Weighted cluster bounds for the mass-imbalanced Hubbard model on the chain of linked squares at n = 1

Spin-½ electrons move on an infinite one-dimensional lattice with sites A, B, C and D in each cell. Each cell's bonds, with the far end's cell offset in brackets, are of two types:
  α (in squares): A–B, A–C, B–D, C–D, with t↑ = 1, t↓ = 0.4
  β (links): D–A(1), with t↑ = 1.5, t↓ = 0.6
Coordination numbers are 3 for A and D, and 2 for B and C.

  H = Σ_bonds [−t↑ T↑_ij − t↓ T↓_ij] + Σ_sites (U/2) q_i²,

with T↑_ij = c†_i↑ c_j↑ + h.c., T↓_ij = c†_i↓ c_j↓ + h.c. and q_i = n_i − 1. Here U = 12. There is n = 1 electron per site, with any magnetization, and e is the ground-state energy per site. How well do clusters of 2 to 8 sites bound e from below?

Bounds are rounded outwards (lower ones down, upper ones up), and levels are rounded down unless marked “about”. Unless stated otherwise, gaps and percentages come from the printed numbers.

Single bonds. Sharing each site's terms equally among its bonds writes H as a sum of two-site operators h.
  α, 4 per cell (1 = A, 2 = B): h = −T↑_12 − 0.4 T↓_12 + 2 q_1² + 3 q_2². With N = 0 to 4 electrons the lowest levels are 5, 2.5 − 0.5√5 ≥ 1.3819, 2.5 − 0.1√821 ≥ −0.3654, 2.5 − 0.5√5 ≥ 1.3819 and 5.
  β, 1 per cell (1 = D, 2 = A): h = −1.5 T↑_12 − 0.6 T↓_12 + 2(q_1² + q_2²). The levels are 4, 0.5, −0.9, 0.5 and 4.
The minima add, so e ≥ [4 × (−0.3654) − 0.9]/4 = −0.5904.

Upper bounds come from trial states. Uncorrelated sites, filled at random so as to minimize just the on-site terms, have energy 0. A Hartree–Fock state in a doubled cell (local spins up to 0.49, hardly any net spin) gives e ≤ −0.14666. Matrix-product states of bond dimension 16 and 40 give e ≤ −0.16798 and −0.16804. A gap is the distance from a lower bound to −0.16804, relative to the energy 0.16804 gained over the uncorrelated sites.

Anderson's clusters. Averaging a ground state over the lattice's symmetries keeps its energy and gives equivalent terms equal means. The equivalent sites are A ~ D and B ~ C. So if a cluster operator h has the same total coefficient, for each type of term, as one cell of H − μ Σ q_i, then 4e = ⟨h⟩, which is at least the lowest level λ of h over all sectors of particle number and Sᶻ. Each bound has its own best μ, and a cluster's means refer to a mixture of the lowest states of h with the right density. The table gives the lower bound on e when each total is shared equally, and when the shares are optimized. Sites are named by position, so B1 is site B of cell 1.
row | sites | shape | bonds | largest sector | equal weights | optimized | gap | seconds
(a) | B0 D0 A1 | path | 1α 1β | 9 | −0.42833 | −0.34211 | 104% | 0.1
(b) | B0 C0 D0 A1 | star | 2α 1β | 36 | −0.28040 | −0.21400 | 27% | 0.1
(c) | A0 B0 C0 D0 A1 | 4-ring, one dangling site | 4α 1β | 100 | −0.23842 | −0.17946 | 6.8% | 0.3
(d) | D0 A1 B1 C1 D1 A2 | 4-ring, two dangling sites | 4α 2β | 400 | −0.20362 | −0.17233 | 2.6% | 0.7
(e) | B0 D0 A1 B1 C1 D1 A2 | 4-ring, three dangling sites | 5α 2β | 1225 | −0.21407 | −0.17226 | 2.5% | 4
(f) | A0 B0 C0 D0 A1 B1 C1 | 4-ring, three dangling sites | 6α 1β | 1225 | −0.22432 | −0.17477 | 4.0% | 4
(g) | A0 B0 C0 D0 A1 B1 C1 D1 | two 4-rings | 8α 1β | 4900 | −0.25401 | −0.17298 | 2.9% | 12
With equal weights (e), (f) and (g) each lose to some smaller cluster. Optimized, (c) with 5 sites beats every equal-weight row.

Number the sites as listed, from 1. Row (a) has bonds α 12, β 23. Its optimized weights, at μ = 0, round to
  h = −1.6 T↓_12 − 0.6 T↓_23 − 4 T↑_12 − 1.5 T↑_23 + 12.02 q_2² − 0.02 q_3² + 12 q_1².
With 0, 1, 2, … electrons the lowest levels are about 24.00, 7.92, −1.372, −1.368, −1.372, 7.92, 24.00. The proved minimum gives e ≥ −1.37205/4 ≥ −0.34302. A separate certificate, not shown, has less rounded coefficients, and its own minimum over all particle numbers gives −0.34211.

Row (b) has bonds α 13 23, β 34. Its optimized weights, at μ = 0, round to
  h = −1.6(T↓_13 + T↓_23)/2 − 0.6 T↓_34 − 4(T↑_13 + T↑_23)/2 − 1.5 T↑_34 + 12.05 q_3² − 0.05 q_4² + 12(q_1² + q_2²)/2.
The levels are about 24.00, 10.69, 4.65, −0.852, −0.856, −0.852, 4.65, 10.69, 24.00. The proved minimum gives e ≥ −0.85610/4 ≥ −0.21403. A separate certificate with less rounded coefficients gives −0.21400.

Row (c) has bonds α 12 13 24 34, β 45. Its optimized weights, at μ = 0, round to
  h = −0.359(T↓_12 + T↓_13)/2 − 1.241(T↓_24 + T↓_34)/2 − 0.6 T↓_45 − 0.912(T↑_12 + T↑_13)/2 − 3.088(T↑_24 + T↑_34)/2 − 1.5 T↑_45 − 0.027 q_1² + 11.794 q_4² + 0.233 q_5² + 12(q_2² + q_3²)/2.
The levels are about 24.00, 11.31, 5.29, −0.37, −0.718, −0.718, −0.718, −0.37, 5.29, 11.31, 24.00. The proved minimum gives e ≥ −0.71792/4 = −0.17948. A separate certificate with less rounded coefficients gives −0.17946.

Row (d) has bonds α 23 24 35 45, β 12 56. In its certificate, at μ = 0, h is the sum over rows of the coefficient times the average of the operators.
operators | equal share | mean at equal shares (uncertified) | optimized coefficient, rounded
q_i² on A and D, total 12:
  q_1², q_6² | 1/2 | 0.02 | −0.06
  q_2², q_5² | 1/2 | 0.05 | 12.06
The terms that leave no choice add −4(T↑_23 + T↑_24 + T↑_35 + T↑_45)/4 − 1.6(T↓_23 + T↓_24 + T↓_35 + T↓_45)/4 − 1.5(T↑_12 + T↑_56)/2 − 0.6(T↓_12 + T↓_56)/2 + 12(q_3² + q_4²)/2.
The levels are about 24.00, 15.95, 9.80, 3.83, −0.680, −0.688, −0.689, −0.688, −0.680, 3.83, 9.80, 15.95, 24.00. The proved minimum gives e ≥ −0.68933/4 ≥ −0.17234. A separate certificate with less rounded coefficients gives −0.17233. Equal weights let ⟨q_2²⟩ exceed ⟨q_1²⟩ by 0.03, and the optimum brings both to about 0.04.

Reweighting (d) gains 0.03129, or 88% of its gap at equal weights. By the unrounded bounds of separate runs, reweighting only q_i² gives over 99% of that gain and only q_i gives under 1%.

The gap 0.00429 of (d) splits among the terms of H by the difference of their uncertified means:
term | coefficient per site | mean in the bound | in the best trial state | part of the gap
T↑_ij on α bonds | −1 | 0.15595 | 0.15250 | 0.00345
T↓_ij on α bonds | −0.4 | 0.11645 | 0.10784 | 0.00344
T↑_ij on β bonds | −0.375 | 0.26641 | 0.25936 | 0.00264
T↓_ij on β bonds | −0.15 | 0.22411 | 0.21796 | 0.00092
q_i² on A and D | 3 | 0.03759 | 0.03655 | −0.00312
q_i² on B and C | 3 | 0.01698 | 0.01596 | −0.00306
These approximate parts add up to 0.00427.

Result: −0.17226 ≤ e ≤ −0.16804, a gap of 2.5%. The lower bound comes from row (e), by a separate certificate that is not shown. The best mean-field energy found, −0.14666, is too high by 0.02138 to 0.02560.